Masses 1, 4 and 10 with charges 3, 1 and 3 in a 3D trap, at coupling 0.2

In the 3D continuum (ħ = 1), with no exchange symmetry imposed,
H = p₁²/2 + p₂²/8 + p₃²/20 + 3r₁²/2 + r₂²/2 + 3r₃²/2 + 0.6/r₁₂ + 1.8/r₁₃ + 0.6/r₂₃.
Bound the lowest energy E.

Final and intermediate bounds are rounded outwards (lower ones down, upper ones up), with their coefficients rounded in the safe direction. Gaps come from the printed bounds.

1. No repulsion. Dropping the positive repulsion leaves independent oscillators, so E ≥ (3/2)(√3 + 1/2 + √30/10) ≥ 4.169.

2. Tangents. By convexity in r², g/r ≥ 3g/(2d) − gr²/(2d³):
d = 1.5: 0.6/r₁₂ ≥ 0.6 − 0.178r₁₂²/2
d = 1.3: 1.8/r₁₃ ≥ 2.0769 − 0.820r₁₃²/2
d = 1.3: 0.6/r₂₃ ≥ 0.6923 − 0.274r₂₃²/2
The potential is then at least 3.3692 + Σ Kᵢⱼrᵢ·rⱼ/2, with K = [2.002, 0.178, 0.82; 0.178, 0.548, 0.274; 0.82, 0.274, 1.906].

3. A sum of squares. For symmetric B and the mass matrix M, Σ ‖(∇ⱼ + (Br)ⱼ)ψ‖²/(2mⱼ) ≥ 0 says that the kinetic energy plus r·BM⁻¹Br/2 is at least (3/2)Σ Bᵢᵢ/mᵢ. B = [1.4, 0.09, 0.45; 0.09, 1.44, 0.3; 0.45, 0.3, 4.09] leaves
K − BM⁻¹B = [0.019725, 0.0061, −0.0008; 0.0061, 0.0125, 0.0028; −0.0008, 0.0028, 0.00819],
which is diagonally dominant, hence nonnegative. Dropping it, E ≥ 3.3692 + (3/2)(1.4 + 1.44/4 + 4.09/10) ≥ 6.622.

4. A Gaussian trial state. In exp(−r·Cr/20), ⟨pᵢ²⟩ = 0.15Cᵢᵢ, and each Cartesian component has the covariance 5C⁻¹. A component of rᵢⱼ has the variance σ² = 5(C⁻¹ᵢᵢ + C⁻¹ⱼⱼ − 2C⁻¹ᵢⱼ), and ⟨1/rᵢⱼ⟩ = √(2/π)/σ. Take C = [14, 1, 5; 1, 13, 4; 5, 4, 38], whose leading minors are 14, 181, 6369, with C⁻¹ = [478, −18, −61; −18, 507, −51; −61, −51, 181]/6369.
Kinetic energy: 0.075(14 + 13/4 + 38/10) ≤ 1.5788
Trap: (15/2)(3·478 + 507 + 3·181)/6369 ≤ 2.9252
Repulsion: √(2547.6/π)·(0.6/√1021 + 1.8/√781 + 0.6/√790) ≤ 2.9768
So E ≤ 1.5788 + 2.9252 + 2.9768 ≤ 7.481.

Result: 6.622 ≤ E ≤ 7.481. The gap is 25.9% of the trial energy's rise above step 1, 3.312.

Second case. With no exchange symmetry imposed,
H = p₁²/2 + p₂²/8 + p₃²/20 + 3r₁²/2 + r₂²/2 + 3r₃²/2 + 1.5/r₁₂ + 4.5/r₁₃ + 1.5/r₂₃.

1. No repulsion. As in the last case.

2. Tangents. By convexity in r², g/r ≥ 3g/(2d) − gr²/(2d³):
d = 1.7: 1.5/r₁₂ ≥ 1.3235 − 0.306r₁₂²/2
d = 1.6: 4.5/r₁₃ ≥ 4.2187 − 1.099r₁₃²/2
d = 1.6: 1.5/r₂₃ ≥ 1.4062 − 0.367r₂₃²/2
The potential is then at least 6.9484 + Σ Kᵢⱼrᵢ·rⱼ/2, with K = [1.595, 0.306, 1.099; 0.306, 0.327, 0.367; 1.099, 0.367, 1.534].

3. A sum of squares. B = [1.23, 0.19, 0.7; 0.19, 1.02, 0.42; 0.7, 0.42, 3.14] leaves
K − BM⁻¹B = [0.024075, −0.00555, −0.00175; −0.00555, 0.01316, −0.00498; −0.00175, −0.00498, 0.01394],
which is diagonally dominant, hence nonnegative. Dropping it, E ≥ 6.9484 + (3/2)(1.23 + 1.02/4 + 3.14/10) ≥ 9.646.

4. A Gaussian trial state. Take C = [12, 2, 8; 2, 9, 5; 8, 5, 28], whose leading minors are 12, 104, 2196, with C⁻¹ = [227, −16, −62; −16, 272, −44; −62, −44, 104]/2196.
Kinetic energy: 0.075(12 + 9/4 + 28/10) ≤ 1.2788
Trap: (15/2)(3·227 + 272 + 3·104)/2196 ≤ 4.3204
Repulsion: √(878.4/π)·(1.5/√531 + 4.5/√455 + 1.5/√464) ≤ 5.7805
So E ≤ 1.2788 + 4.3204 + 5.7805 ≤ 11.380.

Result: 9.646 ≤ E ≤ 11.380. The gap is 24.0% of the trial energy's rise above step 1, 7.211.

Third case. With no exchange symmetry imposed,
H = p₁²/2 + p₂²/8 + p₃²/20 + 3r₁²/2 + r₂²/2 + 3r₃²/2 + 3/r₁₂ + 9/r₁₃ + 3/r₂₃.

1. No repulsion. Dropping the positive repulsion leaves independent oscillators, so E ≥ (3/2)(√3 + 1/2 + √30/10) ≥ 4.16.

2. Tangents. By convexity in r², g/r ≥ 3g/(2d) − gr²/(2d³):
d = 2: 3/r₁₂ ≥ 2.25 − 0.375r₁₂²/2
d = 2: 9/r₁₃ ≥ 6.75 − 1.125r₁₃²/2
d = 2: 3/r₂₃ ≥ 2.25 − 0.375r₂₃²/2
The potential is then at least 11.25 + Σ Kᵢⱼrᵢ·rⱼ/2, with K = [1.5, 0.375, 1.125; 0.375, 0.25, 0.375; 1.125, 0.375, 1.5].

3. A sum of squares. B = [1.19, 0.25, 0.74; 0.25, 0.81, 0.38; 0.74, 0.38, 3.01] leaves
K − BM⁻¹B = [0.013515, −0.001245, −0.00209; −0.001245, 0.009035, −0.00133; −0.00209, −0.00133, 0.01029],
which is diagonally dominant, hence nonnegative. Dropping it, E ≥ 11.25 + (3/2)(1.19 + 0.81/4 + 3.01/10) ≥ 13.79.

4. A Gaussian trial state. Take C = [11, 3, 9; 3, 7, 5; 9, 5, 22], whose leading minors are 11, 68, 924, with C⁻¹ = [129, −21, −48; −21, 161, −28; −48, −28, 68]/924.
Kinetic energy: 0.075(11 + 7/4 + 22/10) ≤ 1.122
Trap: (15/2)(3·129 + 161 + 3·68)/924 ≤ 6.104
Repulsion: √(369.6/π)·(3/√332 + 9/√293 + 3/√285) ≤ 9.417
So E ≤ 1.122 + 6.104 + 9.417 ≤ 16.65.

Result: 13.79 ≤ E ≤ 16.65. The gap is 22.9% of the trial energy's rise above step 1, 12.49.